Sums of squares for the cluster–Ising chain

Each site n ∈ ℤ has a spin ½, with Pauli matrices Xₙ, Yₙ, Zₙ, and

H = Σₙ [−XₙZₙ₊₁Xₙ₊₂ + 2 YₙYₙ₊₁].

Bound the ground-state energy per site, e, by writing H as a constant plus squares.

Bounds are rounded outwards (lower ones down, upper ones up), but values after ≈ are rounded to the nearest. Gaps come from the printed numbers.

Term by term, e ≥ −3. Anticommuting terms do better: (−X₁Z₂X₃ + 2Y₃Y₄)² = 5, so e ≥ −√5 ≥ −2.237.

A square A†A has a nonnegative mean, and a Pauli string's lies in [−1, 1]. Write ≃ for equality once summed over translates.
A = 9 + 8Y₁Y₂ − 4X₂Z₃X₄ has A†A = 161 + 144Y₁Y₂ − 72X₂Z₃X₄ ≃ 161 + 144Y₁Y₂ − 72X₁Z₂X₃.
The summand of H is then ≃ (1/72) A†A − 161/72, so e ≥ −161/72 ≈ −2.2361. That does no better than the anticommuting sets.

Matrix-product states of bond dimension χ give e ≤ −1.99999 (χ = 2), −2.061 (χ = 4), −2.12499 (χ = 8) and −2.127 (χ = 16 to 32). The best product state found has −2.000, which puts the correlation energy at about 0.127. Gaps to −2.127 below are fractions of that.

A semidefinite program finds the best squares built from all strings, of limited length, in a window of sites, with leftover terms of H bounded by their size:

most factors | most sites spanned | window | strings | e ≥ | gap | time
1 | 1 | 4 | 13 | −3 | 687% | 0.02 s
1 | 1 | 12 | 37 | −3 | 687% | 0.02 s
2 | 2 | 4 | 40 | −2.2361 | 86% | 0.03 s
2 | 2 | 10 | 112 | −2.229 | 80% | 0.06 s
2 | 3 | 6 | 100 | −2.2361 | 86% | 0.05 s
3 | 3 | 4 | 112 | −2.2361 | 86% | 0.04 s
3 | 3 | 6 | 208 | −2.2361 | 86% | 0.1 s
2 | 3 | 10 | 184 | −2.216 | 70% | 0.1 s
3 | 3 | 8 | 304 | −2.169 | 33% | 0.3 s
3 | 3 | 12 | 496 | −2.162 | 28% | 1 s
3 | 4 | 6 | 397 | −2.2361 | 86% | 0.2 s
4 | 4 | 6 | 640 | −2.2361 | 86% | 0.9 s
4 | 4 | 8 | 1024 | −2.155 | 22% | 9 s

So −2.155 ≤ e ≤ −2.127. The lower bound comes from the row (4, 4, 8), by a separate certificate that is not printed. The row (3, 3, 8) falls from −2.169 to −2.175 when the squares may not use Zₙ anywhere, −2.175 without YₙZₙ₊₁Yₙ₊₂, −2.174 without XₙXₙ₊₁, −2.173 without XₙYₙ₊₁, −2.173 without YₙXₙ₊₁, −2.171 without YₙXₙ₊₁Yₙ₊₂, −2.170 without Xₙ and −2.170 without YₙZₙ₊₁. Other strings, which it uses no more than these, were not tested.

uncertified mean | best row's optimum | trial state
XₙZₙ₊₁Xₙ₊₂ | 0.333 | 0.259
YₙYₙ₊₁ | −0.911 | −0.934